A sum of squares for a Heisenberg magnet on an infinite chain of linked squares

Site i has spin sᵢ and spin vector Sᵢ (ħ = 1). H is the sum of h over all shifts of the site numbers by multiples of 4. Enclose the ground-state energy per cell, e₀, for
  (a) h = S₁·S₂ + S₁·S₃ + S₂·S₄ + S₃·S₄ + S₄·S₅, with all spins 1/2
  (b) h = 4S₁·S₂ + 4S₁·S₃ + 5S₂·S₄ + 5S₃·S₄ + 2S₄·S₅, with all spins 1/2

Bounds are rounded outwards (lower ones down, upper ones up). Percentages come from the rounded numbers as printed.

(a) The aim is to write the energy as a constant plus squares A†A, whose means cannot be negative. Write [i j] for 4Sᵢ·Sⱼ. For spins ½, [i j]² = 3 − 2[i j] and [i j][j k] + [j k][i j] = 2[i k]. H is unchanged by shifts. Average the ground state over them, and write ≃ between operators that then have equal means. Let K = 4h = [1 2] + [1 3] + [2 4] + [3 4] + [4 5], and take
  A₁ = 8 + [4 5] + 2[5 6] + 2[5 7]
    A₁² = 91 + 14[4 5] + 24[5 6] + 24[5 7] + 4[4 6] + 4[4 7] + 8[6 7] ≃ 91 + 14[4 5] + 24[1 2] + 24[1 3] + 4[4 6] + 4[4 7] + 8[2 3]
  A₂ = 11 + 3[2 4] + 3[3 4] + [4 5]
    A₂² = 178 + 48[2 4] + 48[3 4] + 20[4 5] + 18[2 3] + 6[2 5] + 6[3 5]
Let W = 2A₁² + A₂², and compare it with the energy term by term:
operator | coefficient in W | in 48K
[1 2] | 2·24 = 48 | 48
[1 3] | 2·24 = 48 | 48
[2 4] | 48 | 48
[3 4] | 48 | 48
[4 5] | 2·14 + 20 = 48 | 48
[4 6] | 2·4 = 8 | 0
[4 7] | 2·4 = 8 | 0
[2 3] | 2·8 + 18 = 34 | 0
[2 5] | 6 | 0
[3 5] | 6 | 0
1 | 2·91 + 178 = 360 | 0
So 48K ≃ W − 360 − 8[4 6] − 8[4 7] − 34[2 3] − 6[2 5] − 6[3 5]. As ⟨W⟩ ≥ 0 and each bracket is −3 or 1, 4e₀ ≥ (−360 − 8 − 8 − 34 − 6 − 6)/48 = −211/24 ≥ −8.7917.

For an upper bound, take the state, repeated every four sites, with
  S₁ + S₄ (spin 1) and S₂ + S₃ (spin 1) coupled to spin 0, with scalar product −2
In a group of sites at its largest spin p, Sᵢ acts as sᵢ/p times the group's spin, and an inner bond gives sᵢsⱼ. A bond between separate factors of the state gives ⟨Sᵢᶻ⟩⟨Sⱼᶻ⟩. This gives ⟨h⟩ = −1/2 − 1/2 − 1/2 − 1/2 = −2.

Hence −2.1980 ≤ e₀ ≤ −2, a gap of 9.9% of the trial energy's depth below the spectrum's mean (at 0). A ring of 12 sites gives −2.086 (uncertified).

(b) Average as before. Let K = 4h = 4[1 2] + 4[1 3] + 5[2 4] + 5[3 4] + 2[4 5], and take
  A₁ = 4 + [1 2] + [1 3]
    A₁² = 22 + 6[1 2] + 6[1 3] + 2[2 3]
  A₂ = 11 + 3[2 4] + 3[3 4] + [4 5]
    A₂² = 178 + 48[2 4] + 48[3 4] + 20[4 5] + 18[2 3] + 6[2 5] + 6[3 5]
Let W = 32A₁² + 5A₂²:
operator | in W | in 48K
[1 2] | 32·6 = 192 | 192
[1 3] | 32·6 = 192 | 192
[2 4] | 5·48 = 240 | 240
[3 4] | 5·48 = 240 | 240
[4 5] | 5·20 = 100 | 96
[2 3] | 32·2 + 5·18 = 154 | 0
[2 5] | 5·6 = 30 | 0
[3 5] | 5·6 = 30 | 0
1 | 32·22 + 5·178 = 1594 | 0
So 48K ≃ W − 1594 − 4[4 5] − 154[2 3] − 30[2 5] − 30[3 5]. Thus 4e₀ ≥ (−1594 − 4 − 154 − 30 − 30)/48 = −151/4 = −37.75.

For an upper bound, take the state, repeated every four sites, with
  S₂ + S₃ (spin 1) and S₁ + S₄ (spin 1) coupled to spin 0, with scalar product −2
This gives ⟨h⟩ = 4·(−1/2) + 4·(−1/2) + 5·(−1/2) + 5·(−1/2) = −9.

Hence −9.4375 ≤ e₀ ≤ −9, a gap of 4.9% of the trial energy's depth below the spectrum's mean (at 0). A ring of 12 sites gives −9.071.